A particle in a decomino

· · · · A
B C D E F
G H I J ·

A to J are unit squares. Bound the lowest eigenvalue λ of the continuum −∇² in the lettered region, with ψ = 0 on its walls. How much does λ rise when one square is removed?

Bounds, including those on each rise, are rounded outwards (lower ones down, upper ones up). Gaps and rises come from the printed bounds.

Enlarging the region lowers λ, so the enclosing 5×3 box gives λ ≥ π²(1/25 + 1/9) ≥ 1.491. Rounding it into a disc of the same area 10 also lowers it (Faber–Krahn), so λ ≥ 2.4048²π/10 ≥ 1.816. Along a wall-to-wall chord of length ℓ, the kinetic energy is at least π²/ℓ² per unit probability. Summed over the axis-parallel chords through a point, 1/ℓ² is 1/25 + 1/4 = 29/100 in B, C, D, E and F; 1/16 + 1/4 = 5/16 in G, H, I and J; 1/4 + 1 = 5/4 in A. So λ ≥ 29π²/100 ≥ 2.862.

The inscribed 4×2 rectangle BCDEGHIJ gives λ ≤ 5π²/16 ≤ 3.085. A better trial state mixes the normalized ground states of two rectangles, each extended by zero: u₁ on BCDEGHIJ (4×2, level 3.085) and u₂ on BCDEF (5×1, level 10.27). Where they overlap, (∫uᵢuⱼ, ∫∇uᵢ·∇uⱼ) is (0.558, 1.60) for u₁u₂. These are rounded to the safe side, and ψ = 50u₁ + u₂ has ∫ψ² ≥ 2556.8 and ∫|∇ψ|² ≤ 7882.77, so λ ≤ 3.084.

Hersch's method gives each shared edge its own number p, and adds p∫ψ² over that edge to the energy on one side and −p∫ψ² on the other, which changes nothing in total. Each square then separates into intervals with these Robin coefficients at their ends (∞ at walls), and λ is at least the lowest square's level. The table gives each interval's two coefficients and its ground state, with rounded constants and coordinates measured within the square, and adds up the exact levels, each rounded down.

square | x ends: ground state | y ends: ground state | level ≥
A | (∞, ∞): sin(πx) | (−2.64, ∞): sinh(2.61(1−y)) | 9.869 − 6.821 = 3.048
B | (∞, −0.8): sin(0.759x) | (−0.01, ∞): sin(1.56(1−y)) | 0.576 + 2.447 = 3.023
C | (0.8, −0.05): cos(0.751x − 0.82) | (0, ∞): cos(πy/2) | 0.563 + 2.467 = 3.030
D | (0.05, 0.61): cos(0.750x − 0.067) | (0, ∞): cos(πy/2) | 0.561 + 2.467 = 3.028
E | (−0.61, 1.78): sin(0.246(1−x) + 0.14) | (0.27, ∞): sin(1.73(1−y)) | 0.060 + 2.978 = 3.038
F | (−1.78, ∞): sinh(1.65(1−x)) | (∞, 2.64): sin(2.40y) | −2.738 + 5.775 = 3.037
G | (∞, −0.81): sin(0.741x) | (∞, 0.01): sin(1.58y) | 0.548 + 2.487 = 3.035
H | (0.81, −0.06): cos(0.746x − 0.83) | (∞, 0): sin(πy/2) | 0.556 + 2.467 = 3.023
I | (0.06, 0.59): cos(0.748x − 0.080) | (∞, 0): sin(πy/2) | 0.559 + 2.467 = 3.026
J | (−0.59, ∞): sin(1.06(1−x)) | (∞, −0.27): sin(1.38y) | 1.133 + 1.896 = 3.029

Hence λ ≥ 3.023, set by B and H. Subdividing tightens this. Each row below uses the optimal p on its grid for the lower bound, and Rayleigh–Ritz with piecewise biquadratic functions for the upper one. Graded parts grow as 1:3:5:… from both ends.

parts per side | numbers p | functions | lower | upper | gap/upper | time
1 | 12 | 25 | 3.029 | 3.079 | 1.6% | 7 ms
2 equal | 64 | 129 | 3.042 | 3.059 | 0.56% | 20 ms
4 equal | 288 | 577 | 3.0495 | 3.0559 | 0.21% | 30 ms
8 equal | 1216 | 2433 | 3.0526 | 3.0554 | 0.092% | 0.2 s
8 graded | 1216 | 2433 | 3.0538 | 3.0552 | 0.046% | 0.1 s
16 graded | 4992 | 9985 | 3.05472 | 3.05511 | 0.013% | 0.5 s

The certificate's 3.023 closes 83% of the gap between the chords' 2.862 and the upper bound 3.05511.

Removing a square can only raise λ. The same method encloses the new level, here for six of the squares, favouring the well-occupied ones, beside the (uncertified) probability that each held before. Rises are measured from [3.05472, 3.05511].

removed | probability | lower | upper | rise
C | 20% | 4.479 | 4.488 | 46% to 47%
D | 21% | 4.694 | 4.699 | 53% to 54%
F, which cuts off A | 0.1% | 3.084 | 3.085 | 0.94% to 1.00%
H | 20% | 4.475 | 4.484 | 46% to 47%
I | 21% | 4.694 | 4.699 | 53% to 54%
J | 5.1% | 3.496 | 3.498 | 14% to 15%